Five quantum particles joined as a network of 9 bonds: bounds from springs

Five distinguishable particles of mass 1, except that number 5 has mass 4, move in the two-dimensional continuum at zero total momentum. They are bonded along 12, 14, 15, 23, 24, 25, 34, 35, 45, and H = Σpᵢ²/2mᵢ + Σ_bonds v(r), with ħ = 1. Bound the ground-state energy E for v = −1/r and v = r.

Bounds are rounded outwards (lower ones down, upper ones up), and the constants in their formulas in the safe direction. Percentages come from the printed numbers.

If the kinetic energy is at least Σap², with each p conjugate to its bond, then E is at least the sum of the lowest levels e(a) of ap² + v. The naive split divides each particle's 1/2m equally among its bonds. Any springs kr²/2 on the bonds give a split that wastes nothing: if their ground state has ⟨r²⟩ = D on a bond, then a = kD²/2 and p = Σₗ⟨rₗ·r⟩pₗ/⟨r²⟩ (optimized Hall–Post). In the tables D, a and e are rounded down in turn, and sums count each bond of a row. For k = 1 the normal modes' z = ω² solve (z − 2)(z − 3)(z − 5)² = 0, and are 2, 3, 5, 5, so Σω = ΣD ≈ 7.618.
bonds | naive a | D | a
12, 14, 23, 34 | 1/6 + 1/8 = 7/24 | 0.95949 | 0.46031
15, 35 | 1/6 + 1/32 = 19/96 | 0.75403 | 0.28428
24 | 1/8 + 1/8 = 1/4 | 0.89442 | 0.39999
25, 45 | 1/8 + 1/32 = 5/32 | 0.68896 | 0.23733

For v = −1/r, scaling gives e(a) = −1/a. The best springs obey k ∝ 1/D^(3/2), solved by iteration (0.04 s) and rounded.
bond | naive e | e at k = 1 | tuned k | D | a | e
12 (×4) | −3.429 | −2.173 | 0.51 | 1.2325 | 0.3873 | −2.582
15 (×2) | −5.053 | −3.518 | 0.81 | 0.9010 | 0.3287 | −3.043
24 | −4.000 | −2.501 | 0.59 | 1.1180 | 0.3687 | −2.713
25 (×2) | −6.400 | −4.214 | 1 | 0.7840 | 0.3073 | −3.255
Summing over bonds gives E ≥ −40.622 (naive), −26.657 (k = 1) and −25.637 (tuned k). Parabolas α + 4.27 kr²/2 that touch v lie above it, so envelope theory gives Σα + Σω ≤ −19.222 + 6.202 × √4.27, and E ≤ −6.406. A Gaussian with variances sD has ⟨H⟩ ≤ 1.5505/s − 11.172/√s, so E ≤ −20.124 at s = 0.077. Write it as exp(−ρ²/4s). Any function of this hyperradius ρ sees at most −0.77525∇² − 28.524/ρ in 8 dimensions, the operator that reproduces those terms, so E ≤ −21.418. A sum of 50 Gaussians reaches −22.870 (5.2 s).
Thus −25.637 ≤ E ≤ −22.870. Relative to the best upper bound, the three splits fall short by 78%, 17% and 12%, and the envelope misses by 72%. Tuning the springs closes 27% of the gap left at k = 1.

For v = r, scaling gives e(a) ≥ 1.73721 a^(1/3). The best springs obey k ∝ 1/√D, solved by iteration (0.04 s) and rounded.
bond | naive e | e at k = 1 | tuned k | D | a | e
12 (×4) | 1.152 | 1.34133 | 0.83 | 1.03040 | 0.44061 | 1.32191
15 (×2) | 1.012 | 1.14226 | 0.95 | 0.79069 | 0.29696 | 1.15900
24 | 1.094 | 1.27997 | 0.87 | 0.95346 | 0.39545 | 1.27511
25 (×2) | 0.935 | 1.07556 | 1 | 0.71459 | 0.25531 | 1.10206
Summing over bonds gives E ≥ 9.596 (naive), 11.08093 (k = 1) and 11.08487 (tuned k). Parabolas α + 1.25 kr²/2 that touch v lie above it, so envelope theory gives Σα + Σω ≤ 4.030 + 7.182 × √1.25, and E ≤ 12.060. A Gaussian with variances sD has ⟨H⟩ ≤ 1.7955/s + 10.661 √s, so E ≤ 11.127 at s = 0.484. Functions of its hyperradius see at most −0.89775∇² + 3.8886 ρ in 8 dimensions, so E ≤ 11.113. A sum of 50 Gaussians reaches 11.104 (8.1 s).
Thus 11.08487 ≤ E ≤ 11.104. Relative to the best upper bound, the three splits fall short by 14%, 0.21% and 0.17%, and the envelope misses by 8.6%. Tuning the springs closes 17% of the gap left at k = 1.